Three strictly correlated electrons in a super-Gaussian cloud with a Gaussian core

In continuous three-dimensional space, three electrons have a density ρ that is the sum of a part ∝ exp(−r²), holding 2, and a part ∝ exp(−r³/8), holding 1. Pairs at distance d repel with w = exp(−d/5)/d. V is the least mean repulsion of any plan, a joint distribution of the 3 positions with density ρ.

Bounds on V are rounded outwards (lower ones down, upper ones up), and percentages come from the printed numbers unless stated otherwise.

A first bound uses only ∫r²ρ ≈ 2·1.5 + 1·3.61 = 6.61. As Σ_{i<j} d² = 3Σ|r_i|² − |Σr_i|², the mean d² of the 3 pairs is at most about 1·6.61 = 6.61, and since w is falling and convex in d², V is at least 3 times w at that d²: V ≥ 0.697.

Upper bounds. The mean number N(r) within r is 1, 2 at r = 1.01, 1.55. Cut ρ into 1200 thin shells of equal weight, deal them into 400 equally likely configurations, optimize each one's angles and rotate it at random. Placing electrons at N(r) = t, 1 + t, 2 + t for 0 < t < 1 gives V ≤ 0.87762, the zigzag t, 2 − t, 2 + t gives 0.84832, and annealing the deal gives 0.84049 (3 s).

Lower bounds. Suppose w ≥ g = u(r) + u(r′) + Σ_{l≤L} K_l(r, r′) P_l(cos θ) at all radii and mutual angles θ, where each kernel K_l is positive semidefinite. Summed over all pairs and self-pairs, its term is a sum of squared multipole moments, which average at least those of ρ (zero for l > 0). So V ≥ 2∫ρu + ½∬ρρK₀ − ½Σ∫ρK_l(r, r). A semidefinite program finds g in 18 radial splines, and interval arithmetic checks it everywhere, lowering it slightly where needed. Gaps to the best plan are relative to its repulsion:
L | unknowns | V ≥ | gap | time | g at r = r′ = 1.3
0 | 171 | 0.70905 | 16% | 4 s | 0.229
1 | 342 | 0.83994 | 0.065% | 5 s | 0.353 + 0.140 cos θ
2 | 513 | 0.83995 | 0.064% | 6 s | 0.353 + 0.140 cos θ
3 | 684 | no gain | 0.064% | 6 s | 0.353 + 0.140 cos θ
Terms of g under 0.0005 in size are left out.

So 0.83995 ≤ V ≤ 0.84049. What follows is uncertified. In the best plan, multipole fluctuations account for 21% of the unrounded gap (l = 0) and 11% (l = 1). The rest is any other l, w − g on the plan's pairs, and discretization.

The bound's derivative approximates the Kantorovich potential v = δV/δρ; a trap −v would balance the repulsion. The last three columns are averages over the best plan, for an electron at r and for the count within r:
r | N(r) | ρ | v − v(2.4) | outward force | distance to nearest neighbour | count's variance
0.52 | 0.20 | 0.30 | 0.594 | 0.31 | 1.9 | 0.16
0.8 | 0.59 | 0.22 | 0.499 | 0.36 | 1.7 | 0.24
0.96 | 0.89 | 0.17 | 0.441 | 0.37 | 1.8 | 0.37
1.1 | 1.17 | 0.13 | 0.389 | 0.37 | 1.9 | 0.27
1.3 | 1.57 | 0.089 | 0.317 | 0.36 | 2.0 | 0.30
1.4 | 1.75 | 0.072 | 0.281 | 0.35 | 2.1 | 0.46
1.6 | 2.07 | 0.046 | 0.214 | 0.32 | 2.0 | 0.49
1.9 | 2.45 | 0.022 | 0.124 | 0.28 | 2.1 | 0.34
2.4 | 2.80 | 0.0064 | 0 | 0.21 | 2.7 | 0.16

How closely the rounded series for g follow w at r = r′ = 1.3:
θ | w | L = 1 | L = 2
15° | 2.753 | 0.488 | 0.488
30° | 1.299 | 0.474 | 0.474
45° | 0.824 | 0.452 | 0.452
60° | 0.593 | 0.423 | 0.423
75° | 0.460 | 0.389 | 0.389
90° | 0.377 | 0.353 | 0.353
105° | 0.321 | 0.317 | 0.317
120° | 0.283 | 0.283 | 0.283
150° | 0.241 | 0.232 | 0.232
180° | 0.229 | 0.213 | 0.213

Each program's dual is a relaxed pair distribution. In any plan 3 + 2⟨Σ_{i<j} P_l(cos θ)⟩ is a mean square, but these distributions need to keep it nonnegative only for l ≤ L:
l | L = 1 | L = 2 | plan
1 | 0.1 | 0.1 | 0.1
2 | 2.3 | 2.3 | 2.4
3 | 5 | 5 | 5
4 | 1.7 | 1.7 | 2.1
5 | 2.8 | 2.8 | 2.4
6 | 4 | 4 | 4

Some of the plan's configurations, as radii and angles from the outermost, with their repulsion before rounding:
1.9 at 0°, 1.8 at 124°, 0.41 at 116°: repulsion 0.808
1.7 at 0°, 1.6 at 117°, 0.61 at 118°: repulsion 0.861
2.4 at 0°, 1.1 at 111°, 0.75 at 103°: repulsion 0.804
3.6 at 0°, 0.86 at 100°, 0.82 at 98°: repulsion 0.681
2.5 at 0°, 0.96 at 108°, 0.83 at 104°: repulsion 0.799